LiHe⁴⁺ at a bond length of 0.5 in a trap: a short moment bootstrap, with its complete proof

An electron moves around two fixed nuclei on the z axis: A, of charge 3, at z = −0.25, and B, of charge 2, at z = 0.25. Its distances are a from A, b from B and r from the origin. A harmonic trap of frequency 8 is centred on the origin. E is the ground-state energy. In atomic units, without the constant Coulomb energy between A and B,
  H = −∇²/2 + V, with V = −3/a − 2/b + 32r².
A large variational calculation gives a computed E, which guides the searches but is not used in the proofs. The task is to bound E from both sides without a basis set, by a proof that can be checked by hand.

Use the prolate spheroidal coordinates λ = 2(a + b) and μ = 2(a − b), and let p = λ² − μ², so that λ ≥ 1, −1 ≤ μ ≤ 1 and V = 2(−1 + λ² + μ²) − 20λ/p + 4μ/p. The lowest state is unique and has no nodes, so it is a function of λ and μ. With Δ = ∇²,
  |∇λ|² = 16(λ² − 1)/p, |∇μ|² = 16(1 − μ²)/p, ∇λ·∇μ = 0, Δλ = 32λ/p, Δμ = −32μ/p.

Let ψ be the lowest state, ⟨X⟩ the mean of X with weight |ψ|², and g = ∇ ln ψ. For any function f, ⟨f(H − E)⟩ = 0, which after integrating by parts reads
  ⟨f|g|²/2 + f(V − E) − Δf/4⟩ = 0.
For any vector field Y, integrating by parts gives
  ⟨Y·g + div Y/2⟩ = 0,
where div(h∇v) = ∇h·∇v + hΔv. Here Y and ∇f must stay bounded near the charges, have no jumps, and grow at most like a power, so that no boundary term is left. The bootstrap keeps a few of these identities, forgets that they come from a wave function, and allows any probability distribution of the configuration and of g that satisfies them. The bound is the lowest energy of any allowed distribution. An identity that this distribution already satisfies can't improve it alone. One that it violates may not either, if other distributions tie with it. To prove a bound, add the identities with multipliers, so that f and Y become sums. Completing the square in g gives
  ⟨f(V − E) − Δf/4 + div Y/2 − |Y|²/(2f)⟩ ≤ 0, provided that f ≥ 0.
So if the function in these brackets is nowhere negative with E₀ in place of E, then (E − E₀)⟨f⟩ ≥ 0, and E ≥ E₀. “Proved” means that this was verified rigorously for all configurations by Bernstein subdivision. Proved bounds are rounded outwards. Limits are for ε → 0⁺, and a vanishing probability can still add to a mean that is large there. The distributions are rounded, so they meet even the kept identities only to within about 3% of their terms.

Each round scans a list of 18 simple identities for single additions, taking each f with its matching Y. It also looks for groups, by adding all the identities up to some degree and, if they gain, dropping the least useful in turn. It sets aside additions that gain too little, are numerically doubtful, or would bring more than 6 new identities or 9 in all. Of the rest it keeps the one with the largest estimate of ln(old gap/new gap)/(n + 1), even if another has a better bound. Here n is the number of identities added, and the gap is to the computed E. Any other additions shown are picked afterwards, and only if their bounds are worse and don't nearly tie. The tests on the distributions also come afterwards, and play no part in the choice.

Start with (1) and (2):
  (1) f = 1: ⟨|g|²⟩/2 + 2⟨−1 + λ² + μ²⟩ − 20⟨λ/p⟩ + 4⟨μ/p⟩ − E = 0.
  (2) Y = ∇λ: ⟨∇λ·g⟩ + 16⟨λ/p⟩ = 0.
With f = 1 and Y = 1.6∇λ, E ≥ −12.6 is proved.
The allowed distribution with the lowest energy is about this one (computed), which no wave function has:
  probability 1 at λ = 1.37, μ = −1 (on the axis, 0.093 from A), with g = −1.6∇λ

Round 1. Some of the candidate identities, tested on this distribution with E = −12.6:
  (3) Y = ∇μ: ⟨∇μ·g⟩ − 16⟨μ/p⟩ = 0.
    Here the left side is 0 + 18.2 ≈ 18.2.
  (4) Y = μ∇μ: ⟨μ∇μ·g⟩ + 8⟨1/p⟩ − 24⟨μ²/p⟩ = 0.
    Here the left side is 0 + 9.1 − 27.4 ≈ −18.3.
  (5) Y = λ∇λ: ⟨λ∇λ·g⟩ + 24⟨λ²/p⟩ − 8⟨1/p⟩ = 0.
    Here the left side is −35.1 + 51.4 − 9.1 ≈ 7.2.
  (6) f = λ: ⟨λ|g|²⟩/2 − 8⟨λ/p⟩ − 20⟨λ²/p⟩ + 2⟨λ(−1 + λ² + μ²)⟩ + 4⟨λμ/p⟩ − E⟨λ⟩ = 0.
    Here the left side is 28.1 − 12.5 − 42.8 + 5.1 − 6.2 + 17.3 ≈ −11.0.
Adding identities to those kept so far would give (computed):
  (3): E ≥ −8.3
  (3), (4) and (5): E ≥ −3.6
  (5) and (6): E ≥ −10.7
Keep (3), (4) and (5). Leaving one of them out would give, for example (computed):
  (3) and (4) alone: E ≥ −5.4
  (3) and (5) alone: E ≥ −5.8
With none left out, the optimum is near f = 1 and Y = (0.76 + 0.363λ)∇λ + (0.25 − 0.127μ)∇μ. To more digits, its bound is −3.59.
The search goes on, and adds identities in one more round. A short proof is then sought for each round in turn, from the last back, and this is the latest round that gives one. The best bound proved along the way, by Bernstein subdivision, is E ≥ −3.522, with f = 1 + 0.0036λ² and Y = (0.8016 + 0.302λ + 0.03λ²)∇λ + (0.2514 − 0.1251μ)∇μ.

No short proof is found for E₀ = −3.6, so settle for E₀ = −3.7. Try larger and larger scales for the multipliers, rounding them to whole numbers one at a time and optimizing the rest again. The shortest proof found has f = 80 and Y = (61 + 29λ)∇λ + (19 − 11μ)∇μ. Then
  Δf = 0
  div Y = −16(40 − 122λ + 38μ − 87λ² − 33μ²)/p
  |Y|² = 16(61 + 29λ)²(λ² − 1)/p + 16(1 − μ²)(19 − 11μ)²/p
  U = f(V − E₀) − Δf/4 + div Y/2 = −8(40 + 78λ − 2μ − 17p − 87λ² − 33μ² − 20λ²p − 20μ²p)/p
No term of f is negative, so it remains to show that 2fU ≥ |Y|². Multiply by D = λ² − μ², which is positive:
  2DU = −640 − 1248λ + 32μ + 1664λ² + 256μ² + 320λ⁴ − 320μ⁴
  D|Y|² = −53760 − 56608λ − 6688μ + 46080λ² − 3840μ² + 56608λ³ + 6688μ³ + 13456λ⁴ − 1936μ⁴
  N = D(2fU − |Y|²) = 2560 − 43232λ + 9248μ + 87040λ² + 24320μ² − 56608λ³ − 6688μ³ + 12144λ⁴ − 23664μ⁴
N/(Df²) is lowest near λ = 1.8, μ = −1, so try simple squares, including some that are small there, along with factors that can't be negative in any configuration, and choose among them by linear programming:
  N = 9000λ(2 − λ)²(λ − 1) + 3664(1 + 5μ)²(1 − μ²)/5 + 150λ(5 − 3λ)²(λ − 1) + 280(2 − λ)²(λ − 1)² + 32(1 − μ²)(83 + 835μ²)/5 + 2(232 + 757λ)(λ − 1)³ + 640(1 + μ)³
In the final forms, every term is a product of squares and of factors that are nonnegative in the allowed ranges, so N ≥ 0 everywhere, and E ≥ −3.7.

For an upper bound, try ψ = P exp(−S), with S = αλ and P a polynomial. With the parameters optimized (computed), a constant polynomial gives −2.903. Add up to three more terms, one at a time, for as long as each closes at least 5% of the gap to the computed E and leaves the working short.
For the first of them, 11 candidates are tried. The best, and a few of those that do clearly worse, would give:
  λμ: −3.056
  λ²μ²: −2.904
  λ: −3.107
  μ: −3.116
  λ³: −3.127
Keep λ³.
The other 10 are tried for the next term, and are listed in the same way:
  μ²: −3.133
  λμ: −3.290
  λμ²: −3.135
  μ³: −3.192
Keep λμ.
The other nine are tried for the next term, and are listed in the same way:
  μ²: −3.302
  λ: −3.327
  λ²: −3.337
  μ: −3.317
Keep λ².

Take S = 2λ and P = 4 − λ³ − 2λμ + 5λ². By the variational principle E ≤ ⟨WP² + |∇P|²/2⟩/⟨P²⟩, where ⟨X⟩ is now the mean of X with weight exp(−2S). Here
  W = V + ΔS/2 − |∇S|²/2 = 32/p − 2 + 12λ/p + 4μ/p − 32λ²/p + 2λ² + 2μ²
  P² = 16 + 40λ² − 16λμ − 8λ³ + 25λ⁴ − 20λ³μ + 4λ²μ² − 10λ⁵ + 4λ⁴μ + λ⁶
  |∇P|²/2 = −8(96λ² − 40λμ + 4μ² − 60λ³ + 12λ²μ − 91λ⁴ + 40λ³μ + 60λ⁵ − 12λ⁴μ − 9λ⁶)/p
The volume element is proportional to λ² − μ², with μ from −1 to 1 and λ from 1 to ∞. Every integrand is then a polynomial times exp(−kλ), and the integrals Aₙ of λⁿ exp(−kλ) obey Aₙ = A₀ + nAₙ₋₁/k.
With the exact means, ⟨P²⟩ ≈ 131.95 and ⟨WP² + |∇P|²/2⟩ ≈ −440.33, which proves E ≤ −3.337.

Together, −3.7 ≤ E ≤ −3.337, a window of 0.363.